Raising a 2-RDM bound without knowing the answer: 10 electrons in 8 orbitals of [NC···CH₃···H]⁻ with C1 2.72 Å from C5 and 1.17 Å from H7

The reacting complex [NC···CH₃···H]⁻, with C1 2.72 Å from C5 and 1.17 Å from H7, in a straight line. Its heavy atoms lie along y. Bond lengths in Å: C5–N 1.14. We keep 10 electrons in 8 atom-centred combinations of RHF/6-31G orbitals, and freeze the other 14. They are 1 = sp(C1→H7), 2 = s(H7), 3 = sp(N), 4 = sp(C5), 5 = px(C5), 6 = px(N), 7 = pz(C5), 8 = pz(N).

H = Σ h_pq E_pq + ½ Σ (pq|rs)(E_pq E_rs − δ_qr E_ps), where E_pq = a_p†a_q + b_p†b_q, and a and b annihilate up and down electrons. Our bounds are for this finite model, defined by these rounded integrals, with h_pq = h_qp, (pq|rs) = (qp|rs) = (rs|pq) and all others zero. All energies are in millihartree.
h11 = −1956, h22 = −1656, h33 = −3673, h44 = −3194, h55 = −3169, h66 = −3627, h77 = −3169, h88 = −3627, h12 = −334, h13 = 3, h14 = 43, h23 = −1, h24 = −8, h34 = 46, h56 = −114, h78 = −114
(11|11) = 751, (11|22) = 455, (11|33) = 121, (11|44) = 219, (11|55) = 183, (11|66) = 130, (11|77) = 183, (11|88) = 130, (22|22) = 785, (22|33) = 96, (22|44) = 149, (22|55) = 132, (22|66) = 102, (22|77) = 132, (22|88) = 102, (33|33) = 746, (33|44) = 266, (33|55) = 317, (33|66) = 647, (33|77) = 317, (33|88) = 647, (44|44) = 629, (44|55) = 553, (44|66) = 305, (44|77) = 553, (44|88) = 305, (55|55) = 621, (55|66) = 372, (55|77) = 556, (55|88) = 362, (66|66) = 733, (66|77) = 362, (66|88) = 658, (77|77) = 621, (77|88) = 372, (88|88) = 733
(12|12) = 13, (14|14) = 2, (34|34) = 1, (35|35) = 4, (36|36) = 88, (37|37) = 4, (38|38) = 88, (45|45) = 88, (46|46) = 3, (47|47) = 88, (48|48) = 3, (56|56) = 7, (57|57) = 32, (58|58) = 1, (67|67) = 1, (68|68) = 38, (78|78) = 7
(11|12) = −5, (11|13) = 3, (11|14) = 24, (11|23) = −1, (11|24) = −4, (11|34) = 1, (11|56) = −3, (11|78) = −3, (22|12) = 18, (22|13) = 1, (22|14) = 12, (22|23) = −2, (22|24) = −6, (22|56) = −1, (22|78) = −1, (33|12) = −3, (33|24) = −1, (33|56) = −22, (33|78) = −22, (44|12) = −9, (44|14) = −2, (44|23) = −1, (44|24) = −5, (44|34) = −2, (44|56) = −18, (44|78) = −18, (55|12) = −7, (55|23) = −1, (55|24) = −4, (55|34) = −7, (55|56) = −11, (55|78) = −11, (66|12) = −3, (66|24) = −1, (66|34) = −4, (66|56) = −18, (66|78) = −16, (77|12) = −7, (77|23) = −1, (77|24) = −4, (77|34) = −7, (77|56) = −11, (77|78) = −11, (88|12) = −3, (88|24) = −1, (88|34) = −4, (88|56) = −16, (88|78) = −18
(14|24) = −1, (16|36) = −1, (18|38) = −1, (35|36) = −9, (35|45) = −10, (35|46) = 2, (36|45) = 10, (36|46) = −6, (37|38) = −9, (37|47) = −10, (37|48) = 2, (38|47) = 10, (38|48) = −6, (45|46) = −9, (47|48) = −9, (56|78) = 4, (57|68) = 5, (58|67) = 1, (58|68) = −1, (67|68) = −1

We want a good lower bound on the energy E of the lowest singlet, and will compare with a trial state only at the end. The variational 2-RDM (two-electron reduced density matrix) lower bound, or bootstrap, is a semidefinite program. Its unknowns are the one- and two-body moments (expectation values), and it minimizes ⟨H⟩ under conditions that the true state meets. The moments that it finds, the minimizer, need not be those of any state. They can be taken real, and averaged over spin rotations and the changes of orbitals' signs that leave H unchanged. We start with the sum rules ⟨N⟩ = 10, ⟨E_pq N⟩ = 10⟨E_pq⟩ and ⟨S²⟩ = 0, and with ⟨O†O⟩ ≥ 0 for every O that removes two electrons (the P condition), adds two (Q) or moves one (G). At each step we try further conditions, going on to larger ones, up to a limit, if none gains much. We shortlist them by their results, and from that list keep the cheapest that gains at least two thirds as much as the best.

For orbital 1, say, α1 = a1†a1, β1 = b1†b1, α1′ = 1 − α1, n1 = E11, m1 = 2 − n1, q1 = n1 − 1, S1 is its spin, and z1 and s1 project on zero and single occupation. Numbers are computed in floating point unless they are called proved. Proved bounds are rounded outwards. Unproved energies and gains can be off by 1 in their last digit, as we round them so that they add up. Working uses the printed numbers, an expectation value given without working uses the unrounded moments, and a 0 may be a small number rounded.

Step 1. P, Q and G give −17505.664. We show a few of the moments, rounded, in units of 10⁻⁴.
moment | meaning | minimizer
q6 | excess electrons in px(N) | 1722
q8 | excess electrons in pz(N) | 1722
q5 | excess electrons in px(C5) | −1609
q5q6 | excess electrons in px(C5) times excess electrons in px(N) | −3911
q7q8 | excess electrons in pz(C5) times excess electrons in pz(N) | −3911
q1q2 | excess electrons in sp(C1→H7) times excess electrons in s(H7) | −3856
S5·S6 | spin correlation of px(C5) and px(N) | −4482
S7·S8 | spin correlation of pz(C5) and pz(N) | −4482
S1·S2 | spin correlation of sp(C1→H7) and s(H7) | −4423
E56E87 | electrons from px(N) to px(C5) and from pz(C5) to pz(N) | 10573
E21 | an electron from sp(C1→H7) to s(H7) | 9659
E65 | an electron from px(C5) to px(N) | 9179

Erdahl's T1 condition is ⟨O†O + OO†⟩ ≥ 0 for any sum O of products of three annihilators. The three-body terms cancel. T2 is like T1, but for products of a creator followed by two annihilators. The negative eigenvalues of the whole T1 matrix, over spin orbitals, add up to −1279 in those units, with most weight on products of the orbitals 457 (6%), 124 (6%), 126 (5%) and 128 (5%). Those of T2 add up to −8607, led by 6†47 (2%), 8†45 (2%), 4†68 (2%) and 5†56 (2%).

To find the numbered tests, we scan thousands of simple inequalities at the minimizer, and pick a few that it breaks, favouring short ones with a large estimated gain.

(1) An odd number of electrons in sp(C1→H7), s(H7) and sp(C5) leaves a net spin. With Y = q1 + q2 − m4 + 1 and T = S1 + S2 + S4, Y + 2Tz is odd, so its square is at least 1, and averaging over rotations gives 3Y² + 4T² ≥ 3.
⟨Y²⟩ = ⟨3 + 2 q1 + 2 q2 − m4 − s1 − s2 + 2 z4 + 2 q1q2 − 2 q1m4 − 2 q2m4⟩ = 30000 + 2(229) + 2(16) − 409 − 6006 − 6035 + 2(83) + 2(−3856) − 2(162) − 2(122) = 9926
⟨T²⟩ = ⟨¾ s1 + ¾ s2 + ¾ s4 + 2 S1·S2 + 2 S1·S4 + 2 S2·S4⟩ = ¾(6006) + ¾(6035) + ¾(243) + 2(−4423) + 2(−78) + 2(−100) = 11
⟨3Y² + 4T² − 3⟩ = 3(9926) + 4(11) − 30000 = −178, which is impossible.

Braces limit O to some orbitals. Three sets in braces give the orbitals for each of O's three factors. Doublet or quartet limits O to that spin. We can ask that a few orbitals have a positive reduced density matrix, with only the electron numbers and spins that the other orbitals can complete. Its higher moments are new unknowns, shared with any other condition on those orbitals.
A condition's cost is its number of Lagrange multipliers: one for an equation or inequality, and r(r + 1)/2 for each spin block with r rows, which makes 6304 for P, Q and G. Its least eigenvalue is that of its matrix at the current minimizer, in the moments' units, with a row for each distinct product of operators. Its gain is the rise in the bound when we add it and solve again. A density matrix has a row for each allowed state. Higher moments are chosen to make the least eigenvalue as large as possible, even where kept conditions share them.
To search for good orbitals for a type of condition, we estimate the gains of many choices, solve with up to three of the most promising, and list the best. Other candidates may just take the orbitals of a numbered test. In all we solve with 11 conditions, and list 7.
condition | cost | least eigenvalue | gain
(1) for every choice of orbitals | 56 | – | 0.119
density matrix of {1,2,4} | 105 | −1.7 | 0.369
density matrices of {1,4,5}, {5,6,8} and {6,7,8} | 315 | −1.6 | 0.983
T2 on {1,4,5} | 423 | −14 | 0.077
density matrix of {5,6,7,8} | 902 | −1.0 | 2.000
T2 on {5,6,7,8}†{7,8}{5,6,7} | 1200 | −32 | 0.881
doublet T1 on {4,6,8}{5,6,7}{2,4,5,8} | 1225 | −26 | 0.382
We keep the density matrix of {5,6,7,8}, and the bound rises to −17503.664.

Step 2. From here on we mostly pick moments that have changed a lot, or that a test below depends on.
moment | meaning | last minimizer | minimizer
S5·S8 | spin correlation of px(C5) and pz(N) | −398 | −248
S6·S7 | spin correlation of px(N) and pz(C5) | −398 | −248
E65 | an electron from px(C5) to px(N) | 9179 | 9217
E87 | an electron from pz(C5) to pz(N) | 9179 | 9217
E14E56 | electrons from sp(C5) to sp(C1→H7) and from px(N) to px(C5) | −1504 | −1618

The negative eigenvalues of T1 add up to −923, led by 457 (13%), 126 (7%), 128 (7%) and 125 (7%). Those of T2 add up to −4976, led by 6†47 (2%), 8†45 (2%), 4†45 (2%) and 4†47 (2%).

(2) This tests the amplitude for moving an electron from sp(C5) to sp(C1→H7) with the T1 operators u = a1a2a5, v = a1a2a6 and w = a2a4a6, writing (u,v) for ⟨u†v + vu†⟩.
(u,u) = ⟨α1α2α5 + α1′α2′α5′⟩ = ⟨¼ + ¼ q1q2 + ¼ q1q5 + ¼ q2q5 + ⅓ S1·S2 + ⅓ S1·S5 + ⅓ S2·S5⟩ = 51
(v,v) = ⟨α1α2α6 + α1′α2′α6′⟩ = ⟨¼ + ¼ q1q2 + ¼ q1q6 + ¼ q2q6 + ⅓ S1·S2 + ⅓ S1·S6 + ⅓ S2·S6⟩ = 75
(w,w) = ⟨α2α4α6 + α2′α4′α6′⟩ = ⟨¼ + ¼ q2 + ¼ q6 − ¼ q2m4 + ¼ q2q6 − ¼ m4q6 + ⅓ S2·S4 + ⅓ S2·S6 + ⅓ S4·S6⟩ = 2848
(u,v) = ⟨−a6†a5 + a6†a5α1 + a6†a5α2⟩ = ⟨−⅙ E65 + ⅙ E65q1 + ⅙ E65q2 − ⅙ E15E61 − ⅙ E25E62⟩ = 39
(u,w) = ⟨−a1†a5†a6a4⟩ = ⟨−⅙ E14E56 + ⅙ E54E16⟩ = 376
(v,w) = ⟨a1†a4 − a1†a4α2 − a1†a4α6⟩ = ⟨⅙ E14 − ⅙ E14q2 − ⅙ E14q6 + ⅙ E24E12 + ⅙ E64E16⟩ = 449
For O = 7u + 7v − 2w, (O,O) = 49(51) + 49(75) + 4(2848) + 98(39) − 28(376) − 28(449) = −1712, which is impossible.

T2′ extends T2 by letting each of its two squares add its own single annihilators, on any of the same orbitals, to O.
We solve with 22 conditions, and list 12.
condition | cost | least eigenvalue | gain
T1 on {2}{1,4}{5,6} | 46 | −19 | 0.175
density matrix of {2,4,5} | 105 | −0.67 | 0.042
density matrices of {1,4,5}, {5,6,8} and {6,7,8} | 315 | −0.66 | 0.038
T2 on {1,4,5} | 423 | −7.1 | 0.025
T1 on {1,2,4,7,8} | 875 | −22 | 0.279
density matrix of {4,5,7,8} | 902 | −0.41 | 0.586
doublet T1 on {1,4}{5,6,7,8}{2,5,6,7,8} | 1176 | −36 | 0.636
T2 on {5,6,7,8}†{2,3}{1,2,4} | 1200 | −28 | 0.937
T1 on {1,4,5,6,7,8} | 2695 | −36 | 0.578
T2′ on {4,5,7,8} | 2928 | −17 | 0.231
quartet T2 on {3,4,5,6,7,8}†{1,5,6,7,8}{4,5,6,7,8} | 4095 | −31 | 0.669
T1 on {1,2,4,5,6,7,8} | 6958 | −40 | 0.959
The last addition has cut the gain of the density matrices of {1,4,5}, {5,6,8} and {6,7,8} from 0.983 to 0.038. We keep T2 on {5,6,7,8}†{2,3}{1,2,4}, and the bound rises to −17502.727.

Step 3.
moment | meaning | last minimizer | minimizer
s1 | sp(C1→H7) singly occupied | 6003 | 6011
s2 | s(H7) singly occupied | 6028 | 6034
S1·S6 | spin correlation of sp(C1→H7) and px(N) | 15 | −1
S1·S8 | spin correlation of sp(C1→H7) and pz(N) | 15 | −1
E65 | an electron from px(C5) to px(N) | 9217 | 9230

The negative eigenvalues of T1 add up to −228, led by 124 (11%), 114 (7%), 125 (6%) and 127 (6%). Those of T2 add up to −2391, led by 2†14 (3%), 4†12 (3%), 1†12 (3%) and 2†12 (3%).

(3) X = q1 + q2, the electrons in sp(C1→H7) and s(H7) less 2, takes integer values, so X² ≥ X.
⟨X⟩ = ⟨q1 + q2⟩ = 226 + 14 = 240
⟨X²⟩ = ⟨2 − s1 − s2 + 2 q1q2⟩ = 20000 − 6011 − 6034 + 2(−3862) = 231
⟨½X(X − 1)⟩ = ½(231) − ½(240) = −4.5, which is impossible.

We solve with 10 conditions, and list 9.
condition | cost | least eigenvalue | gain
(3) alone | 1 | – | 0.121
(3) for every choice of orbitals | 28 | – | 0.121
density matrices of {1,2,3,4} and {1,2,4,6} | 1804 | −1.3 | 0.406
T1 on {1,2,5,6,7,8} | 2695 | −3.4 | 0.139
T1 on {1,2,4,5,6,7,8} | 6958 | −20 | 0.236
doublet T1 | 14196 | −22 | 0.512
all of T1 | 15792 | −22 | 0.533
T2′ on {3,4,5,6,7,8} | 30201 | −22 | 1.611
T2′ on {1,3,4,5,6,7}†{1,3,4}{2,3,5,6,7,8} | 30904 | −21 | 0.731
We keep T2′ on {3,4,5,6,7,8}, and the bound rises to −17501.116.

Step 4. The unit is now 10⁻⁵.
moment | meaning | last minimizer | minimizer
q1q2 | excess electrons in sp(C1→H7) times excess electrons in s(H7) | −38618 | −38698
S2·S5 | spin correlation of s(H7) and px(C5) | −254 | −99
S2·S7 | spin correlation of s(H7) and pz(C5) | −254 | −99
E65 | an electron from px(C5) to px(N) | 92296 | 92465
E21n2 | an electron from sp(C1→H7) to s(H7), times electrons in s(H7) | 48324 | 48339

The negative eigenvalues of T1 add up to −2068, led by 124 (19%), 114 (12%), 224 (8%) and 125 (4%). Those of T2 add up to −18596, led by 2†14 (5%), 2†24 (4%), 1†24 (4%) and 1†14 (4%).

(4) This tests the amplitude for moving an electron from sp(C1→H7) to s(H7) with the T1 operators u = a1b1a2 and v = a1a2b2.
(u,u) = ⟨α1β1α2 + α1′β1′α2′⟩ = ⟨½ − ½ s1 + ½ q1q2⟩ = 50000 − ½(60093) + ½(−38698) = 604.5
(v,v) = ⟨α1α2β2 + α1′α2′β2′⟩ = ⟨½ − ½ s2 + ½ q1q2⟩ = 50000 − ½(60295) + ½(−38698) = 503.5
(u,v) = ⟨b2†b1 − b2†b1α1 − b2†b1α2⟩ = ⟨−½ E21n2 + ½ E21m1⟩ = −½(48339) + ½(47191) = −574
For O = u + v, (O,O) = 604.5 + 503.5 + 2(−574) = −40, which is impossible.

condition | cost | least eigenvalue | gain
(4) with any coefficients | 3 | −22 | 0.055
density matrices of {1,2,3,4} and {1,2,4,6} | 1804 | −15 | 0.404
doublet T1 | 14196 | −324 | 0.237
T2′ on {1,3,4,5,6,7}†{1,3,4}{2,3,5,6,7,8} | 30904 | −193 | 0.296
T2 on {1,2,3,4,5,6,7,8}†{1,2,4}{1,2,4,5,6,7,8} | 42240 | −724 | 0.455
We keep the density matrices of {1,2,3,4} and {1,2,4,6}, and the bound rises to −17500.712.

We stop here, as the conditions' gains have become small next to their total so far.

How much is still missing? The bound has risen by 4.952, while the sum of T2's negative eigenvalues, in units of 10⁻⁴, has gone from −8607 to −521. But that sum can't see what T2 itself misses, so a small one doesn't mean a small gap. To know, we need an upper bound.
A configuration lists the number of electrons in each orbital. The upper bound comes from a trial state, here the lowest singlet eigenvector, at −17499.843. Its main configurations, with their weights rounded down, are 11221111 20.9%, 11220211 10.7%, 11221102 10.7%, 20221111 6.9%, 02221111 6.8%, 20220211 3.6%. So the gap was 5.821 and is now 0.869, with 85% of it closed.

These four additions cost 34107. Leaving out each addition in turn would lose 0.132, 0.064, 1.609 and 0.404. For comparison, P, Q and G would leave 3.199 with all of T1 at a cost of 15792, or 0.715 with all of T2′ at a cost of 164856.

For the conditions that we kept, the Lagrange multipliers write H as a constant plus terms with nonnegative expectation values (a sum-of-squares certificate, too long to print). Rounding them and the trial state, checking in exact arithmetic and rounding the result outwards proves −17500.712 ≤ E ≤ −17499.843.
Evaluating the certificate in the trial state shows where the remaining gap is, rounded so as to add up: 0.001 in P, 0.032 in Q, 0.224 in G, 0.114 in the density matrix of {5,6,7,8}, 0.032 in T2 on {5,6,7,8}†{2,3}{1,2,4}, 0.420 in T2′ on {3,4,5,6,7,8} and 0.046 in the density matrices of {1,2,3,4} and {1,2,4,6}.